A particle in a convex heptagon

The vertices are A(3, 0), B(6, 0), C(9, 1), D(10, 2), E(7, 7), F(0, 3) and G(0, 2). Bound the lowest eigenvalue λ of the continuum −∇² with hard walls.

Bounds are rounded outwards (lower ones down, upper ones up), and mean energies are rounded up. Gaps and errors come from the printed bounds.

Each side has a linear function d that vanishes on it, and a point's distance from it is d/|∇d|.

side | function | length | value at (6, 3) | length/distance
AB | d₁ = y | 3 | 3 | 1
BC | d₂ = 3y + 6 − x | √10 | 9 | 10/9
CD | d₃ = y + 8 − x | √2 | 5 | 2/5
DE | d₄ = 56 − 5x − 3y | √34 | 17 | 2
EF | d₅ = 4x + 21 − 7y | √65 | 24 | 65/24
FG | d₆ = x | 1 | 6 | 1/6
GA | d₇ = 2x + 3y − 6 | √13 | 15 | 13/15

The area is S = 42.5, the perimeter P = 26.075, and the last column adds up to Q = 8.2528. As 47d₂ + 5d₄ + 18d₅ = 940, the inradius is R ≤ 940/(47√10 + 5√34 + 18√65) ≤ 2.912. With j = 2.4048255… the first zero of J₀, the classical inequalities for convex regions give:

name | inequality | bound
Hersch | λ ≥ (π/2R)² | 0.2909
Makai | λ ≥ (πP/4S)² | 0.2321
Faber–Krahn | λ ≥ πj²/S | 0.4274
Pólya–Szegő | λ ≤ j²Q/2S | 0.5615
Pólya | λ ≤ (πP/2S)² | 0.9288

Next, |∇ψ|² = (1/5)(∂xψ + ∂yψ)² + (3/40)(2∂xψ − 3∂yψ)² + (1/8)(2∂xψ + ∂yψ)². The longest chords in these directions are (29/5)×(1, 1) (between E and (6/5, 6/5)), (50/29)×(2, −3) (between C and (161/29, 179/29)) and (50/13)×(2, 1) (between G and (100/13, 76/13)). On a chord t×v, the squared derivative along v costs at least π²/t², so λ ≥ π²(5/841 + 2523/100000 + 169/20000) ≥ 0.3910.

Barta's bound is the infimum of −∇²φ/φ for a positive φ. With φ = d₁^0.4 d₂^0.6 d₃^0.1 d₄^0.9 d₅^0.9 d₆^0.2 d₇^0.5 that ratio is

0.24/d₁² + 2.4/d₂² + 0.18/d₃² + 3.06/d₄² + 5.85/d₅² + 0.16/d₆² + 3.25/d₇² − 1.44/(d₁d₂) − 0.08/(d₁d₃) + 2.16/(d₁d₄) + 5.04/(d₁d₅) − 1.2/(d₁d₇) − 0.48/(d₂d₃) + 4.32/(d₂d₄) + 27/(d₂d₅) + 0.24/(d₂d₆) − 4.2/(d₂d₇) − 0.36/(d₃d₄) + 1.98/(d₃d₅) + 0.04/(d₃d₆) − 0.1/(d₃d₇) − 1.62/(d₄d₅) + 1.8/(d₄d₆) + 17.1/(d₄d₇) − 1.44/(d₅d₆) + 11.7/(d₅d₇) − 0.4/(d₆d₇).

Exact Bernstein coefficients on 16 triangles show it to be at least 0.347. At (5.4, 2.3), where d = (2.3, 7.5, 4.9, 22.1, 26.5, 5.4, 11.7), it is 0.3478. This bound is below Faber–Krahn's.

Crouzeix–Raviart elements prove λ₂ ≥ 1.00, so Temple's bound is mean − variance/(1.00 − mean). The trial states are d₁d₂d₃d₄d₅d₆d₇ times a polynomial. The mean energy and variance below belong to the polynomial that is best for Temple, and Rayleigh's upper bound has its own.

degree | terms | mean | variance | Temple | Rayleigh | gap/Rayleigh | time
0 | 1 | 0.8106 | 0.500 | no bound | 0.8106 | – | 6 ms
1 | 3 | 0.6266 | 0.135656 | 0.2633 | 0.6063 | 57% | 7 ms
2 | 6 | 0.5967 | 0.1069 | 0.3316 | 0.5514 | 40% | 8 ms
4 | 15 | 0.5869 | 0.09967 | 0.3456 | 0.5146 | 33% | 10 ms
6 | 28 | 0.5753 | 0.092543 | 0.3573 | 0.5034 | 29% | 20 ms
8 | 45 | 0.56283 | 0.08335 | 0.3721 | 0.4997 | 26% | 40 ms

Lehmann–Goerisch with 946 quintic finite-element functions gives 0.4974378 ≤ λ ≤ 0.4974380. Measured from the latter, Temple's error at degree 8 is about 55 times Rayleigh's. At B, with 161.6°, ψ grows as r^1.11, but these polynomials as r².